Frustrating spins 3/2 on a 6-site fragment of the face-centred cubic lattice

All 6 sites have spin s = 3/2. H = Σ J Sᵢ·Sⱼ over 9 bonds:
J = 3 on 1–2, 3–6, 4–6
J = 1 on 2–3, 2–4, 2–5
J = x on 3–4, 3–5, 4–5
As x rises from 0, bound the first point x* at which the ground state's total spin changes.

Bounds are rounded outwards (lower ones down, upper ones up), and the intercepts and slopes of the states' lines are rounded up. Percentages come from the printed bounds.

Write H = A + xB. For x ≤ 0, Lieb–Mattis applies to the sublattices {1,3,4,5} and {2,6}, of spins 4×3/2 = 6 and 2×3/2 = 3, so S = 3. Let E be the lowest energy with S = 3, and F that of the other 9 sectors. Certified diagonalization (<0.1 s) gives, at x = 0:
S | multiplets | energy ≥ | slope ⟨B⟩ ≤
0 | 34 | −30.155 | −3.524
1 | 90 | −31.094 | −1.772
2 | 120 | −32.456 | 1.447
3 | 120 | −33.992 | 6.097
4 | 96 | −28.033 | 5.972
5 | 64 | −20.467 | 5.949
6 | 35 | −11.205 | 6.000
The 3 sectors left out have energy ≥ −0.209.

Split B into solvable pieces, with S(…) summing spins:
  0.5 S(3,4,5)² ≥ 0.5×(1/2)×(3/2) = 0.375
Subtract the squares' s(s+1) terms, 1.5×3.75 = 5.625. So B ≥ 0.375 − 5.625 = −5.25. By Weyl, F ≥ −32.456 − 5.25x while E's state at x = 0 gives E ≤ −33.991 + 6.097x, so x* ≥ 1.535/11.347 ≥ 0.135.

E and F are concave, so they lie above their chords and below their states' lines ⟨A⟩ + x⟨B⟩. The spin holds while one of E's lines is under F's chords, and has changed once one of F's lines is under E's chords. A coarse scan first finds the spin changed at x = 0.5, so start there.
x = 0.5: E ≥ −31.062 with line −33.831 + 5.54x, and F ≥ −32.078 (S = 1) with line −31.01 − 2.135x.
  −33.831 + 5.54x minus F's chord is −1.375 at 0 and 1.017 at 0.5, so x* ≥ 0.5×1.375/2.392 ≥ 0.287.
  S = 2's line from x = 0, −32.455 + 1.447x, minus E's chord is 1.537 at 0 and −0.6695 at 0.5, so x* ≤ 0.5×1.537/2.2065 ≤ 0.349.
x = 0.3: E ≥ −32.201 with line −33.947 + 5.825x, and F ≥ −32.071 (S = 2) with line −32.407 + 1.122x.
  [0, 0.3] is safe: at worst, at 0.3, −32.199 < −32.071.
  −33.947 + 5.825x minus F's chord is −0.1285 at 0.3 and 1.0435 at 0.5, so x* ≥ 0.3 + 0.2×0.1285/1.172 ≥ 0.3219.
  −32.407 + 1.122x minus E's chord is 0.1306 at 0.3 and −0.784 at 0.5, so x* ≤ 0.3 + 0.2×0.1306/0.9146 ≤ 0.3286.
x = 0.33: E ≥ −32.0259 with line −33.936 + 5.7884x, and F ≥ −32.0374 (S = 2) with line −32.3965 + 1.0882x.
  −33.936 + 5.7884x minus F's chord is −0.12848 at 0.3 and 0.011572 at 0.33, so x* ≥ 0.3 + 0.03×0.12848/0.140052 ≥ 0.3275.
  −32.3965 + 1.0882x minus E's chord is 0.13096 at 0.3 and −0.011494 at 0.33, so x* ≤ 0.3 + 0.03×0.13096/0.142454 ≤ 0.3276.

So 0.3275 ≤ x* ≤ 0.3276. The width is 0.031% of the lower end, and Weyl's bound reached 41% of that end. To first order in x, S = 2 would cross at (−32.456 + 33.992)/(6.097 − 1.447) ≈ 0.330. Classical spins start to cant near 0.333. Further diagonalization finds a ground state with S = 2 at x = 0.329; S = 1 at x = 0.5; S = 0 at x = 1, 1.5, 2, 3 and 5; S = 1 at x = 10.